Ground state of 13 particles with the Yukawa repulsion exp(−r)/r on an open cylinder

13 identical classical particles lie on the cylinder ρ = 1, 0 ≤ z ≤ 1 (ρ is the distance from the z axis). Each of the 78 pairs adds v = exp(−r)/r, with r the straight-line distance. Enclose the lowest energy E₀ over all configurations.

Bounds are rounded outwards (lower ones down, upper ones up). Gaps come from the printed bounds, and shares of the gap are rounded so that they add up.

The tangent in r² at r = 1.65 gives v ≥ 0.27061 − 0.056648r² (rounded outwards). All points lie in a ball of squared radius 1.25, so Σ_pairs r² ≤ 211.25, and E₀ ≥ 9.14. A regular 13-gon at ρ = 1 has the distances 0.479, 0.929, 1.326, 1.646, 1.87, 1.985. Unrounded, they give v = 1.295, 0.4247, 0.2002, 0.1172, 0.08241, 0.06917, so E₀ ≤ 28.5.

The best of 600 numerical descents (point group Cs), with its particles grouped by place on the meridian, and with distances and energies from the unrounded positions:
particles | ρ | z | azimuths φ (°) | nearest r | Σv within
7 | 1 | 0 | 0 52 104 155 205 256 308 | 0.86 to 0.88 | 4.836
6 | 1 | 1 | 30 89 150 210 271 330 | 0.99 to 1 | 3.023
Pairs between rows add 6.227. The total, verified and rounded up, gives E₀ ≤ 14.086.

Let K(x, x′) = Σ_m K_m(s, s′) cos m(φ − φ′), s being the place on the meridian. If each K_m is a positive semidefinite form in a few functions of s, then Σ_ij K, with i = j included, is a sum of squares. Subtracting it and sharing the one-body terms among the pairs gives E₀ ≥ 78 min [v − 2K(x, x′) + W(x) + W(x′)] with W = −K(x, x)/12. With functions adapted to the trial configuration above, a semidefinite program picks K at sampled positions, and the minimum is then bounded rigorously on small cells that cover all positions. Its dual, the relaxed optimum, is a pair distribution that no configuration need have. The table gives its (uncertified) particle count and mean z in zones cut midway between the rows above. Gaps are relative to 13a|v′(a)| = 11.6, with a = 0.876 the median nearest distance.
functions for m = 0, 1, … | relaxed optimum | lower bound | gap | seconds
3 2 1 | 6.44 at ≈0, 6.56 at 1 | 11.78 | 20% | 6.3
3 2 2 2 1 | 6.48 at ≈0, 6.52 at 1 | 13.667 | 3.6% | 6.6
5 3 3 3 2 2 1 | 6.49 at ≈0, 6.51 at 1 | 13.979 | 0.92% | 6.9
6 5 4 4 4 4 3 3 2 1 | 6.5 at ≈0, 6.5 at 1 | 13.983 | 0.89% | 6.5
7 6 6 6 6 6 5 5 4 4 4 3 2 1 | 6.5 at ≈0, 6.5 at 1 | 13.991 | 0.82% | 7.4

A harmonic costs nothing on a thin ring where its own sum vanishes. On the trial's largest row, the unrounded angles give Σ_ij cos m(φ − φ′) = 0.002, 9×10⁻⁶, 9×10⁻⁸, 4×10⁻⁸, 9×10⁻⁶, 0.07, 48.82, 0.12, 0.0005, 3×10⁻⁶, 1×10⁻⁷, 2×10⁻⁵, 0.31 for m = 1 to 13. Of the best kernel's gap of 0.095 (with shares from unrounded values), 73% is the trial's Σ_ij K, led by m = 0 (60%), m = 6 (9%) and m = 12 (3%). Passing from sampled positions to whole cells loses 1%, and the rest is pairs above the minimum.

The number n of particles with z < 0.5 is 7 in the trial and 6.5 in the best kernel's relaxed optimum. Once n is fixed, pairs with two, one or no particles there can have separate minima. For n = 7 a new kernel gives 21 × 0.204612 + 42 × 0.182885 + 15 × 0.139001 ≥ 14.063. One more kernel is made for n = 0 to 6 together and one for n = 8 to 13 together (21 s in all), and each n takes the best bound from any kernel, the earlier ones included:
n | E, at least
0 to 4 | 14.794
5 | 14.436
6 | 14.060
7 | 14.063
8 | 14.700
9 | 15.456
10 to 13 | 16.124
Bounds above 14.086 rule out all but n = 6 and 7 for a ground state. In all, 14.060 ≤ E₀ ≤ 14.086, a gap of 0.22% against the tangent's 43%.